Size consistency of a 2-RDM bound: the out-of-plane π electrons of acrylonitrile with its C3–N bond stretched to 2.00 Å, far from the π electrons of nitrous acid with its N–O3 bond stretched to 1.65 Å

A. Acrylonitrile (C₃H₃N, SMILES C=CC#N, with its heavy atoms numbered from the left), with its C3–N bond stretched from 1.15 to 2.00 Å. Bond lengths in Å: C1–C2 1.33. We keep 4 electrons in 4 delocalized RHF/6-31G* orbitals, named by their main parts, and freeze the other 24. Filled in the mean field: 1 = p(C1) + p(C2) + p(C3), 2 = p(C1) − p(C3) − p(N). Empty: 3 = p(C1) − p(C3) + p(N), 4 = p(C1) − p(C2) + p(C3).

B. Nitrous acid (HNO₂, SMILES ON=O, with its heavy atoms numbered from the left), with its N–O3 bond stretched from 1.19 to 1.65 Å. Bond lengths in Å: O1–N 1.33. We keep 4 electrons in 3 localized RHF/cc-pVDZ orbitals, and freeze the other 20. Filled in the mean field: 5 = π(O1–N), 6 = p(O3). Empty: 7 = π*(O1–N).

H = Σ h_pq E_pq + ½ Σ (pq|rs)(E_pq E_rs − δ_qr E_ps), where E_pq = a_p†a_q + b_p†b_q, and a and b annihilate up and down electrons. Our bounds are for this finite model, defined by these rounded integrals, with h_pq = h_qp, (pq|rs) = (qp|rs) = (rs|pq) and all others zero. All energies are in millihartree.
h11 = −1362, h22 = −1092, h33 = −999, h44 = −967, h55 = −1792, h66 = −1621, h77 = −1380, h12 = −1, h13 = 72, h14 = 49, h23 = −101, h24 = 52, h34 = 1, h56 = −16, h57 = −45, h67 = −25
(11|11) = 400, (11|22) = 281, (11|33) = 257, (11|44) = 410, (22|22) = 325, (22|33) = 352, (22|44) = 286, (33|33) = 419, (33|44) = 264, (44|44) = 444, (55|55) = 678, (55|66) = 233, (55|77) = 441, (66|66) = 688, (66|77) = 355, (77|77) = 617
(12|12) = 71, (13|13) = 46, (14|14) = 91, (23|23) = 148, (24|24) = 55, (34|34) = 65, (56|56) = 6, (57|57) = 98, (67|67) = 69
(11|12) = 33, (11|13) = −24, (11|14) = −42, (11|23) = 82, (11|24) = −25, (11|34) = 32, (22|12) = −32, (22|13) = −9, (22|14) = 17, (22|23) = −25, (22|24) = −12, (22|34) = −34, (33|12) = −47, (33|13) = 3, (33|14) = 16, (33|23) = −90, (33|24) = 1, (33|34) = −56, (44|12) = 46, (44|13) = −14, (44|14) = −46, (44|23) = 85, (44|24) = −16, (44|34) = 48, (55|56) = −12, (55|57) = 117, (55|67) = −57, (66|56) = −13, (66|57) = −43, (66|67) = 119, (77|56) = 25, (77|57) = −75, (77|67) = −78
(12|13) = 39, (12|14) = −10, (12|23) = 30, (12|24) = 40, (12|34) = 64, (13|14) = 17, (13|23) = −26, (13|24) = 48, (13|34) = 32, (14|23) = 22, (14|24) = 25, (14|34) = −3, (23|24) = −20, (23|34) = 44, (24|34) = 37, (56|57) = −20, (56|67) = −14, (57|67) = 13

A and B are so far apart that they don't interact, but we treat them as one system, with one electron added, so N = 9. Does the error of a lower bound add over the two, and how cheaply can we bound the energy E of the lowest doublet to within 0.5, using no density matrix that covers a whole molecule? The variational 2-RDM (two-electron reduced density matrix) lower bound, or bootstrap, is a semidefinite program. Its unknowns are the one- and two-body moments (expectation values), and it minimizes ⟨H⟩ under conditions that the true state meets. The moments that it finds, the minimizer, need not be those of any state. They can be taken real, and averaged over spin rotations, the changes of orbitals' signs that leave H unchanged and a common phase of A's orbitals. For an open shell, averaging over rotations makes the program smaller but the bound weaker. We start with the sum rules ⟨N⟩ = 9, ⟨E_pq N⟩ = 9⟨E_pq⟩ and ⟨S²⟩ = ¾, and with ⟨O†O⟩ ≥ 0 for every O that removes two electrons (the P condition), adds two (Q) or moves one (G). At each step we try further conditions, going on to larger ones, up to a limit, if none gains much. We shortlist them by their results, and from that list keep the cheapest that meets the target, or else the cheapest that gains at least two thirds as much as the best.

For orbital 1, say, n1 = E11, m1 = 2 − n1, q1 = n1 − 1, S1 is its spin, and z1, s1 and d1 project on zero, single and double occupation. A configuration lists the number of electrons in each orbital. The upper bound comes from a trial state, here the lowest doublet eigenvector, at −7841.00. Its main configurations, with their weights rounded down, are 2200221 66.7%, 2020221 21.0%, 1111221 4.1%, 2110221 1.5%, 2200212 1.5%, 2200122 1.2%. Numbers are computed in floating point unless they are called proved. Proved bounds are rounded outwards. Unproved energies and gains can be off by 1 in their last digit, as we round them so that they add up. Working uses the printed numbers, an expectation value given without working uses the unrounded moments, and a 0 may be a small number rounded.

The best way to share the electrons is A with 4 electrons and spin 0, at −3324.21, and B with 5 electrons and spin ½, at −4516.79. On each alone, P, Q and G leave gaps of 2.15 and 0.00, which add up to 2.15. H has no terms that link A and B, so equally good minimizers can differ in the moments that do, and a difference or violation there may cost no energy.

Step 1. P, Q and G give −7878.14, which leaves a gap of 37.14. We show a few of the moments, rounded, in units of 10⁻³. We mostly pick ones that differ a lot from the trial state's, or that a test below depends on.
moment | meaning | trial state | minimizer
q3 | excess electrons in orbital 3 | −480 | −213
q7 | excess electrons in π*(O1–N) of B | 39 | −260
s3 | orbital 3 singly occupied | 62 | 489
m6q7 | holes in p(O3) of B times excess electrons in π*(O1–N) of B | 22 | 98
n4q7 | electrons in orbital 4 times excess electrons in π*(O1–N) of B | 3 | 82
E32 | an electron from orbital 2 to orbital 3 | −66 | 72
E42 | an electron from orbital 2 to orbital 4 | 46 | 84
Against the trial state, the minimizer changes the terms of H that move no electrons by −61.5. Among the others, it saves most on moving an electron from orbital 2 to orbital 3 (−15.7), then an electron from orbital 2 to orbital 4 (−8.0), then a pair from orbital 2 to orbital 4 (−6.5).

From the trial state to the minimizer, A's mean number of electrons goes 4.0000 → 4.3923, its variance 0.0000 → 0.0264 and its squared spin 0.0000 → 0.3057. A's energy changes by −12.06, and B's by −25.08.

At each step we separately build a bound on each molecule's own energy, and may reserve a numbered test for one of them, even if other kinds of test promise more. To find the other numbered tests, we scan thousands of simple inequalities at the minimizer, and pick a few that it breaks, favouring short ones with a large estimated gain.

(1) X = m5 + m6 − q7, or 5 less the electrons in molecule B, takes integer values, so X² ≥ X.
⟨X⟩ = ⟨m5 + m6 − q7⟩ = 34 + 98 − (−260) = 392
⟨X²⟩ = ⟨1 + m5 + m6 + 2 z5 + 2 z6 − s7 + 2 m5m6 − 2 m5q7 − 2 m6q7⟩ = 1000 + 34 + 98 + 2(4) + 2(4) − 707 + 2(1) − 2(33) − 2(98) = 181
⟨½X(X − 1)⟩ = ½(181) − ½(392) = −105.5, which is impossible. The trial state gives 0.

(2) An orbital that is empty or doubly occupied acts as a spin ½ (Anderson's pseudospin), which adding a pair flips. W = ¼[(n4 − 1)(n7 − 1) + (E47² + E74²)] is a product of the pseudospins of orbital 4 and π*(O1–N) of B. It is ¼ or −¾ if neither is singly occupied, and otherwise 0. So W ≤ ¼(1 − s7).
⟨¼(1 − s7) − W⟩ = ⟨¼ + ¼ q7 − ¼ s7 − ¼ n4q7 − ½ E47²⟩ = 250 + ¼(−260) − ¼(707) − ¼(82) − ½(0) = −12.25, which is impossible. The trial state gives 18.7. Mixing in 12.25/30.95 ≈ 40% of the trial state would repair it, so alone it can close at most that much of the gap.

(3) Let F be the part of H on molecule A.
Diagonalizing it for each number of electrons and spin that can occur there, and rounding down to eighths, shows that F is at least: (0, 0) 0, (1, ½) −1381.875, (2, 0) −2376.25, (2, 1) −2282.25, (3, ½) −2966.5, (3, 3/2) −2828.5, (4, 0) −3324.25, (4, 1) −3305, (4, 2) −3046, (5, ½) −3251.125, (5, 3/2) −3062.75, (6, 0) −2790.125, (6, 1) −2702.625, (7, ½) −2003.125, (8, 0) −804.
With X = n1 + n2 + n3 + n4 − 4, it follows that F ≥ L = −3324.25 + 73 X. This is a subsystem constraint.
As plain numbers, the minimizer has ⟨F⟩ = −3336.26 and ⟨X⟩ = 0.3923, so ⟨F − L⟩ = −3336.26 + 3324.25 − 73(0.3923) ≈ −40.65, which is impossible. The trial state gives 0.04.

Erdahl's T1 condition is ⟨O†O + OO†⟩ ≥ 0 for any sum O of products of three annihilators. The three-body terms cancel. T2 is like T1, but for products of a creator followed by two annihilators. T2′ extends T2 by letting each of its two squares add its own single annihilators, on any of the same orbitals, to O. Braces limit O to some orbitals. Three sets in braces give the orbitals for each of O's three factors. Doublet or quartet limits O to that spin. We can ask that a few orbitals have a positive reduced density matrix, with only the electron numbers and spins that the other orbitals can complete. Its higher moments are new unknowns, shared with any other condition on those orbitals. The Brillouin conditions are ⟨[H, E_pq]⟩ = 0, which holds in any eigenstate.
A condition's cost is its number of Lagrange multipliers: one for an equation or inequality, and r(r + 1)/2 for each spin block with r rows, which makes 3724 for P, Q and G. Its least eigenvalue is that of its matrix at the current minimizer, in the moments' units, with a row for each distinct product of operators. Its gain is the rise in the bound when we add it and solve again. A density matrix has a row for each allowed state. Higher moments are chosen to make the least eigenvalue as large as possible, even where kept conditions share them.
We usually include T1 or T2 on one whole molecule, drawn at random. To search for good orbitals for another condition, we estimate the gains of many choices, solve with up to three of the most promising, and list the best. Other candidates may just take the orbitals of a numbered test. In all we solve with 18 conditions, and list 12.
condition | cost | least eigenvalue | gain
(2) alone | 1 | – | 0.09
(3) alone | 1 | – | 36.31
(1) alone | 1 | – | 31.57
Brillouin conditions | 21 | – | 0.00
(1) for every choice of orbitals | 35 | – | 31.57
(2) for every choice of orbitals | 42 | – | 0.09
T2′ on {2,3} | 81 | −8.1 | 0.51
density matrix of {2,3,4} | 104 | −4.1 | 10.11
T1 on {3,4}{1,2,3}{1,2,4} | 181 | −63 | 30.28
quartet T2 on {1,2,3,4} | 300 | −25 | 4.38
T2 on {5,6,7} | 423 | 4.6 | 0.00
quartet T2 on {1,2,3,4,6,7}†{1,3,4}{2,3,4} | 666 | −25 | 4.38
Nothing comes from the Brillouin conditions, since P, Q and G are the same in any orbitals, so that no rotation of the minimizer can lower its energy. We keep (3) alone, and the gap falls to 0.83.

Step 2. The unit is now 10⁻⁴.
moment | meaning | trial state | minimizer
q7 | excess electrons in π*(O1–N) of B | 390 | −401
s2 | orbital 2 singly occupied | 670 | 2834
s3 | orbital 3 singly occupied | 616 | 4243
m6q7 | holes in p(O3) of B times excess electrons in π*(O1–N) of B | 217 | 573
E41 | an electron from orbital 1 to orbital 4 | −145 | −233

A's mean number of electrons goes 4.0000 → 4.1206, its variance 0.0000 → 0.0130 and its squared spin 0.0000 → 0.4669. A's energy changes by +8.76, and B's by −9.59.

(4) X = m6 − q7, or 3 less the electrons in p(O3) of B and π*(O1–N) of B, takes integer values, so X² ≥ X.
⟨X⟩ = ⟨m6 − q7⟩ = 573 − (−401) = 974
⟨X²⟩ = ⟨1 + m6 + 2 z6 − s7 − 2 m6q7⟩ = 10000 + 573 + 2(9) − 8970 − 2(573) = 475
⟨½X(X − 1)⟩ = ½(475) − ½(974) = −249.5, which is impossible. The trial state gives 173. So alone it can close at most 249.5/422.5 ≈ 59% of the gap.

(5) An odd number of electrons in orbitals 1, 2 and 4 leaves a net spin. With Y = m1 − q2 − 2 q3 − n4 and T = S1 + S2 + S4, Y + 2Tz is odd, so its square is at least 1, and averaging over rotations gives 3Y² + 4T² ≥ 3.
⟨Y²⟩ = ⟨5 + m1 + n4 + 2 z1 − s2 − 4 s3 + 2 d4 − 2 m1q2 − 4 m1q3 − 2 m1n4 + 4 q2q3 + 2 q2n4 + 4 q3n4⟩ = 50000 + 1671 + 1769 + 2(554) − 2834 − 4(4243) + 2(670) − 2(238) − 4(263) − 2(2487) + 4(−5852) + 2(−467) + 4(39) = 5394
⟨T²⟩ = ⟨¾ s1 + ¾ s2 + ¾ s4 + 2 S1·S2 + 2 S1·S4 + 2 S2·S4⟩ = ¾(562) + ¾(2834) + ¾(429) + 2(−334) + 2(47) + 2(−267) ≈ 1761
⟨3Y² + 4T² − 3⟩ = 3(5394) + 4(1761) − 30000 = −6774, which is impossible. The trial state gives 0.

We solve with 17 conditions, and list 11.
condition | cost | least eigenvalue | gain
(1) alone | 1 | – | 0.79
(5) alone | 1 | – | 0.00
(4) alone | 1 | – | 0.25
Brillouin conditions | 21 | – | 0.00
(4) for every choice of orbitals | 21 | – | 0.25
T1 on {5,6,7} | 37 | −201 | 0.79
density matrix of {2,3,4} | 104 | −8.7 | 0.00
quartet T2 on {1,3,4}†{1,3,4}{2,3,4} | 171 | −175 | 0.00
T1 on {1,2,3,4} | 220 | −247 | 0.00
quartet T2 on {1,2,3,4} | 300 | −182 | 0.00
T2′ on {5,6,7} | 606 | −0.17 | 0.04
The last addition has cut the gain of the density matrix of {2,3,4} from 10.11 to 0.00. We keep (1) alone, and the gap falls to 0.04.

In place of our additions, the density matrices of {1,2,3,4} and {5,6,7} would treat each molecule exactly, cost 951 and leave 0.00. Since H conserves A's number of electrons, we could also fix it with further sum rules, and take the least of the bounds for all possible numbers. For those nearest the trial state's, P, Q and G alone then give −6803.50 for 3, −7843.75 for 4 and −7808.34 for 5.

Our two additions cost 2, and meet the target. Leaving out each addition in turn would lose 5.53 and 0.79. For comparison, P, Q and G would leave 0.22 with all of T1 at a cost of 6958, or 23.48 with all of T2′ at a cost of 74781.

For the member of the multiplet with Sz = S, which S₊ annihilates, instead of the average over rotations, P, Q and G alone would cost 10675 and leave an energy gap of 26.08.

For the conditions that we kept, the Lagrange multipliers write H as a constant plus terms with nonnegative expectation values (a sum-of-squares certificate, too long to print). Rounding them and the trial state, checking in exact arithmetic and rounding the result outwards proves −7841.05 ≤ E ≤ −7840.99.
Evaluating the certificate in the trial state shows where the remaining gap is, rounded so as to add up: 0.04 in (3). The other conditions have under 0.01 each.